Lower bounds from smaller clusters, for charges (−2, −1, +2, +1) of masses (5, 1.5, 1, 1)

Four point charges move in continuous three-dimensional space, with H = Σ pᵢ²/2mᵢ + Σᵢ<ⱼ qᵢqⱼ/rᵢⱼ and ħ = 1. Particles 1 to 4 have charges −2, −1, +2, +1 and masses 5, 1.5, 1, 1. E is the bottom of the spectrum, at zero total momentum. Labels such as 13 name groups of particles. Bound E by splitting H.

Bounds are rounded outwards (lower ones down, upper ones up). Gaps, and percentages of them, come from the printed numbers.

If H is split into pieces, E is at least the sum of their ground energies. An attraction −g/r with kinetic energy νk²/2, where the momentum k is conjugate to the separation, has the ground energy −g²/(2ν). An isolated pair has ν = 1/mᵢ + 1/mⱼ:
attracting pairs | g | ν | energy alone
13 | 4 | 1.2 | −20/3
14 | 2 | 1.2 | −5/3
23 | 2 | 5/3 | −1.2
24 | 1 | 5/3 | −0.3

Drop the repulsions (12, 34) and divide each particle's kinetic energy equally among its attractions. Rounded down, the pairs get ν₁₃ = ν₁₄ = 0.6; ν₂₃ = ν₂₄ = 5/6, so E ≥ −½[16/0.6 + 4/0.6 + 4/(5/6) + 1/(5/6)] ≥ −19.667. Better, particle 1 gives all to 13; 2 gives all to 23; 3 gives all to 13; 4 gives 0.67 to 14 and 0.33 to 24. Then ν₁₃ = 1.2; ν₁₄ = 0.67; ν₂₃ = 2/3; ν₂₄ = 0.33, and E ≥ −½[16/1.2 + 4/0.67 + 4/(2/3) + 1/0.33] ≥ −14.167.

At zero total momentum p₁ can be eliminated, and any combination Σcₙpₙ with cⱼ − cᵢ = 1 (and c₁ = 0) is conjugate to the separation of i and j. A semidefinite program picks
k₁₃ = 0.311p₂ + p₃ + 0.163p₄, ν₁₃ = 1.142
k₁₄ = 0.193p₂ + 0.056p₃ + p₄, ν₁₄ = 0.978
k₂₃ = −0.771p₂ + 0.229p₃ − 0.134p₄, ν₂₃ = 0.99
k₂₄ = −0.466p₂ − 0.033p₃ + 0.534p₄, ν₂₄ = 0.601
To three decimals, Σνk² is 0.866p₂² + 1.198p₃² + 1.197p₄² + 0.4p₂·p₃ + 0.399p₂·p₄ + 0.4p₃·p₄, and twice the kinetic energy is 0.867p₂² + 1.2p₃² + 1.2p₄² + 0.4p₂·p₃ + 0.4p₂·p₄ + 0.4p₃·p₄. Unrounded, the latter minus the former is positive semidefinite. So E ≥ −½[16/1.142 + 4/0.978 + 4/0.99 + 1/0.601] ≥ −11.903.

A triple can also keep part of a repulsion. Each takes a positive part of the kinetic form, which fixes its three ν (rounded here, with their shares of the isolated values; the rest of each is spent in triples that lack that pair). Its energy is at least inf (hφ)/φ for its Hamiltonian h and any φ > 0 (Barta). Here log φ is a polynomial of 255 terms in compactified distances, and Bernstein expansions verify the infimum. With optimized shares:
134: potential −1.8/r₁₃ − 1.94/r₁₄ + 1.92/r₃₄, with ν₁₃ = 0.5365 (45%), ν₁₄ = 0.7263 (61%), ν₃₄ = 0.7159 (36%). Its pair 13 alone would have −3.020, and the triple is above −3.0377.
234: potential −0.08/r₂₃ − 0.58/r₂₄ + 0.08/r₃₄, with ν₂₃ = 0.2991 (18%), ν₂₄ = 0.9107 (55%), ν₃₄ = 0.1759 (8.8%). Its pair 24 alone would have −0.1847, and the triple is above −0.1862.
123: potential −2.2/r₁₃ − 1.92/r₂₃ + 1.94/r₁₂, with ν₁₃ = 0.6635 (55%), ν₂₃ = 0.8914 (53%), ν₁₂ = 0.1052 (12%). Its pair 13 alone would have −3.647, and the triple is above −3.6616.
124: potential −0.06/r₁₄ − 0.42/r₂₄ + 0.06/r₁₂, with ν₁₄ = 0.2469 (21%), ν₂₄ = 0.6643 (40%), ν₁₂ = 0.1027 (12%). Its pair 24 alone would have −0.1328, and the triple is above −0.1340.
So E ≥ −3.0377 − 0.1862 − 3.6616 − 0.1340 ≥ −7.020.

From above, the separately calculated fragments 13 + 24 give E ≤ −6.966, which 200 correlated Gaussians don't improve. Relative to that energy:
pieces | E ≥ | gap | seconds
pairs, equal shares | −19.667 | 182% | –
pairs, tuned shares | −14.167 | 103% | –
pairs, mixed momenta | −11.903 | 71% | 0.04
triples | −7.020 | 0.78% | 110
Thus −7.020 ≤ E ≤ −6.966, from the row for triples. Triples close 99% of the gap that pairs leave.

The rest is uncertified. The triples' own trial energies add up to −6.986, so up to about 63% of their gap comes from bounding them, and the rest from the splitting. With the repulsions dropped, the best triples would give about −11.6. The last column is the loss, relative to |E|, of the best splitting without that triple and its copies.
triple | loss without it
134 | 22%
234 | under 0.5%
123 | 27%
124 | under 0.5%